Weighted clusters for the spin-1 Heisenberg model on the diamond-decorated square lattice, J = (1, 1)

Spins 1 sit on the infinite square lattice with every bond replaced by a bonded pair of sites, each joined to both its ends. Its 2D cell has five sites (A, B1 to B4), and B1(0,−1) is B1 shifted by (0,−1) cells. Each cell's ten bonds form two symmetry classes:
class 1, J₁ = 1: A–B1, A–B1(0,−1), A–B2, A–B2(0,−1), A–B3, A–B3(1,0), A–B4, A–B4(1,0) (making a connected net)
class 2, J₂ = 1: B1–B2, B3–B4 (making dimers)
H = Σ J Sᵢ·Sⱼ counts each bond once, with ħ = 1. Bound the ground-state energy per site, e.

Bounds are rounded outwards (lower ones down, upper ones up), and a tiny safety margin can shift even round values. Gaps and percentages come from the printed numbers.

Let c₁, c₂ be the means of ⟨S·S⟩ over each class. Then e = 1.6 c₁ + 0.4 c₂. Adding angular momenta shows 8c₁ ≥ −9 on an eight-arm star and 2c₁ + c₂ ≥ −3 on a triangle (A, B1, B2). Multiplying by 0.1 and 0.4 and summing gives e ≥ −2.1000.

Any state bounds e from above. These repeat a unit along the given cell vectors, perhaps with commuting or disjoint gates on top, so that interval arithmetic can evaluate them on the infinite lattice.
optimized unit | repeated by | e ≤
five unentangled spins | (1,0) (0,1) | −1.2 + 10⁻⁶
five spins with 10 commuting gates exp(−iθSᶻSᶻ), one a bond, in local axes | (1,0) (0,1) | −1.3678
one 10-site cluster | (1,1) (1,−1) | −1.3124
one 10-site cluster joined by two 3-site gates | (1,1) (1,−1) | −1.3671

For Anderson's cluster bound, spread one cell's total couplings, 8 for c₁ and 2 for c₂, over the matching terms in a cluster, to make an operator W. Averaged over its symmetry copies, ⟨W⟩ = 5e in the ground state, so e ≥ λ/5 for its lowest eigenvalue λ. The weights can be tuned, and other terms added with weights that cancel over equivalent places, since neither changes that average. These are six of 31 clusters tried with tuned weights, each the best trade-off of bound and simplicity in its size range, except V, picked as a weaker contrast:
I, A with three of its eight neighbours: A, B1(0,−1), B2(0,−1), B1
II, a triangle with two of its seven neighbours: A, B1, B2, B1(0,−1), B2(0,−1)
III, a triangle with four of its seven neighbours: A, B1, B2, B3, B4, B3(1,0), B4(1,0)
IV, a triangle with five of its seven neighbours: A, B1, B2, A(0,1), B3, B4, B3(1,0), B4(1,0)
V, a class-2 bond with its two neighbours and four further sites: B1, B2, A, A(0,1), B1(0,1), B1(0,−1), B2(0,1), B2(0,−1)
VI, a triangle with its seven neighbours: A, B1, B2, A(0,1), B1(0,−1), B2(0,−1), B3, B4, B3(1,0), B4(1,0)

The table has certified lower bounds on e, with the number of free weights in brackets. The gap is from a row's best bound to the best trial state's energy, relative to that energy's magnitude, 1.3678.
cluster | sites | bonds by class | equal weights | tuned weights | added pair terms | added four-site terms | gap | seconds
I | 4 | 3+1 | −2.0001 | −1.8760 (2) | −1.8134 (4) | none free | 33% | 0.1
II | 5 | 4+2 | −1.6001 | none free | none free | none free | 17% | <0.1
III | 7 | 6+3 | −1.4667 | −1.4667 (2) | −1.4667 (4) | −1.4667 (7) | 7.2% | 0.2
IV | 8 | 8+3 | −1.6968 | −1.4667 (3) | −1.4667 (6) | −1.4667 (9) | 7.2% | 0.8
V | 8 | 8+3 | −1.7101 | −1.5778 (2) | −1.5778 (4) | −1.5777 (7) | 15% | 0.7
VI | 10 | 10+4 | −1.6058 | −1.4001 (5) | −1.4001 (18) | not run | 2.4% | 12
On VI, tuned weights close 86% of the gap from −1.6058 and added pair terms none. The 7 sites of III beat the 8 of V by 0.111.

Number the sites of VI from 1 to 10. Each row's terms share its weight evenly.
for | terms | equal weight | mean in a ground state of that W | tuned weight
c₁ | 1–2, 1–3 | 1.6 | −1.130 | 2
c₁ | 1–5, 1–6 | 1.6 | −0.601 | 2
c₁ | 1–7, 1–8, 1–9, 1–10 | 3.2 | −0.601 | 4
c₁ | 2–4, 3–4 | 1.6 | −1.462 | 0
c₂ | 2–3 | 0.5 | 1.000 | 0.5
c₂ | 5–6 | 0.5 | −1.000 | 0.5
c₂ | 7–8, 9–10 | 1 | −1.000 | 1
Equal weights let c₁ be −1.462 on 2–4 but −0.601 on the equivalent 1–7. Tuning gives these two terms the weights 0 and 1.0, and both means become −0.899 in a mixture of the tuned W's lowest states. For total Sᶻ = 6, 7, 8, 9, 10, W's lowest levels are −7.0000, −7.0000, −7.0000, 1.0000, 10.0000, and no other sector goes below the least of them. With these rounded weights, interval Cholesky factorization proves W ≥ −7.0001, so e ≥ −1.4001.

So −1.4001 ≤ e ≤ −1.3678, which is 0.1678 to 0.2001 below the unentangled state's −1.2. Diagonalizing 10 sites with periods (1,1) (1,−1) gives an uncertified −1.4000.
uncertified mean | optimum of cluster VI | best trial state | difference × coefficient in e
c₁ | −0.8924 | −1.1049 | −0.3400
c₂ | 0.0698 | 1.0000 | 0.3721
The last column adds up to 0.0321, which differs from cluster VI's gap of 0.0323 owing to rounding.

Retuning cluster III, without added terms, at other values of J₂ gives these bounds, beside its uncertified means:
J₂ | e ≥ | c₁ | c₂
0.25 | −1.7667 | −1.17 | 1.00
0.5 | −1.6667 | −1.17 | 1.00
0.75 | −1.5667 | −1.17 | 1.00
1.25 | −1.5667 | −0.67 | −1.00
1.5 | −1.6667 | −0.67 | −1.00
2 | −1.8667 | −0.45 | −1.43
Used as a trial state at another J₂, the original ground state has energy e + (0.4 c₂)(J₂ − 1), which can't be below that row's bound. Since e ≤ −1.3678, J₂ = 2 gives c₂ ≥ (−1.8667 + 1.3678)/0.4 ≥ −1.248.